Stability against breakup of an exciton on a neutral donor with hole mass 1 and electron mass 2 in a plane

Four point charges move in a continuous plane, with H = Σ pᵢ²/2mᵢ + Σᵢ<ⱼ qᵢqⱼ/rᵢⱼ and ħ = 1. Particles 1 to 4 have charges +1, −1, −1, +1 and masses ∞, 2, 2, 1. E is the bottom of the spectrum, with identical particles symmetric in space. Labels such as 12 name groups of particles. Is there a bound state, and by how much?

All bounds are rounded outwards (lower ones down, upper ones up), with T and the required −V rounded up. Percentages come from the printed numbers and, except the first trial function's, are rounded down.

By the HVZ theorem the continuum starts at the lowest breakup into two fragments. A trial energy proves binding only against lower bounds on those. A fragment with no attraction counts as 0, and a pair with attraction −g/r and ν = 1/mᵢ + 1/mⱼ has −2g²/ν. Triples are bounded below by a verified local energy (Barta) or by their pairs. Upper bounds come from Gaussians or from their own breakups. Rounded outwards:
12, 13: g = 1, ν = 0.5, energy −4
24, 34: g = 1, ν = 1.5, energy [−1.3334, −1.3333]
123: [−4.5151, −4.4804], at least 12% below its pair 12
124, 134: [−4.0089, −4.0000], not shown to be below its pair 12
234: [−1.5287, −1.5181], at least 13% below its pair 24

The breakups, up to symmetry, are:
fragments | their charges | energy
12 + 34 | 0, 0 | [−5.3334, −5.3333]
123 + 4 | −1, +1 | [−4.5151, −4.4804]
124 + 3 | +1, −1 | [−4.0089, −4.0000]
234 + 1 | −1, +1 | [−1.5287, −1.5181]
14 + 23 | +2, −2 | 0
The lowest is 12 + 34.

A first trial function is exp(−Σ aᵢⱼrᵢⱼ²), with a₁₂ = a₁₃ = 2.7, a₂₄ = a₃₄ = 0.31 and the rest zero. Its kinetic energy is Σaν ≈ (2 × 2.7 × 0.5 + 2 × 0.31 × 1.5) ≈ 3.63. Each ⟨1/r⟩ is √(2π/Ω), where Ω is the pair's resistance in a network of conductances aᵢⱼ: Ω₁₂ = Ω₁₃ = 0.3513, Ω₁₄ = 1.798, Ω₂₃ = 0.6645, Ω₂₄ = Ω₃₄ = 1.779. The potential energy is −2 × 4.229 + 1.869 + 3.075 − 2 × 1.879 ≈ −7.27. The total, about −3.64, is 32% short of −5.3334.

Sums of such Gaussians, symmetrized and with every aᵢⱼ locally optimized as a random search adds terms, under a growing cap on their widths, give in ball arithmetic the upper bounds U. Margins are relative, and rounded down.
Gaussians | U | margin below −5.3334 | seconds
1 | −4.53 | −15.1% | 0.01
3 | −5.42 | 1.62% | 0.04
8 | −5.76 | 7.99% | 0.2
20 | −5.8895 | 10.4% | 0.5
60 | −5.9148 | 10.9% | 1.4
200 | −5.9169 | 10.9% | 6.9

U first passes −5.3334 with three Gaussians. The system is bound, by at least 0.583. A separate splitting of H into triples gives E ≥ −6.748, so the binding energy is at most 1.42.

In the last trial state (⟨1/r⟩ is rounded so as to raise the energy, and ⟨r⟩ is uncertified):
pairs | qᵢqⱼ | ⟨1/r⟩ | ⟨r⟩ | ⟨r⟩ of the pair alone
12, 13 | −1 | 5.8231 | 0.396 | 0.250
14 | +1 | 1.9709 | 0.808 | –
23 | +1 | 2.5719 | 0.629 | –
24, 34 | −1 | 2.3650 | 0.791 | 0.750
Its potential energy is thus V ≤ −11.833, and its kinetic energy is found to be T ≤ 4.9122/m₂ + 4.9122/m₃ + 1.0048/m₄. For other masses the same state, best dilated, gives E ≤ −V²/(4T). That proves binding if it's below each breakup whose fragments don't have opposite charges, since a 1/r tail binds any that do. For example:
change | T | E ≤ | those breakups ≥ | verdict
m₂ × 0.5 | 8.3731 | −4.180 | −5.000 (13 + 24) | undecided
m₂ × 0.9 | 6.1899 | −5.655 | −5.286 (13 + 24) | bound
m₂ × 1.1 | 5.6938 | −6.147 | −5.734 (12 + 34) | bound
m₂ × 2 | 4.6890 | −7.465 | −9.334 (12 + 34) | undecided
m₄ × 0.5 | 6.9218 | −5.057 | −4.800 (12 + 34) | bound
m₄ × 0.9 | 6.0287 | −5.806 | −5.242 (12 + 34) | bound
m₄ × 1.1 | 5.8257 | −6.008 | −5.420 (12 + 34) | bound
m₄ × 2 | 5.4146 | −6.464 | −6.000 (12 + 34) | bound
m₂ and m₃ × 0.5 | 10.830 | −3.232 | −3.000 (12 + 34) | bound
m₂ and m₃ × 0.9 | 6.4628 | −5.416 | −4.886 (12 + 34) | bound
m₂ and m₃ × 1.1 | 5.4705 | −6.398 | −5.775 (12 + 34) | bound
m₂ and m₃ × 2 | 3.4609 | −10.114 | −9.600 (12 + 34) | bound
At the original masses it's enough that −V ≥ 11.236 > √(4 × 5.9170 × 5.3334). The repulsions add up to at most 4.543 and can only raise thresholds, so they could all be 13% stronger.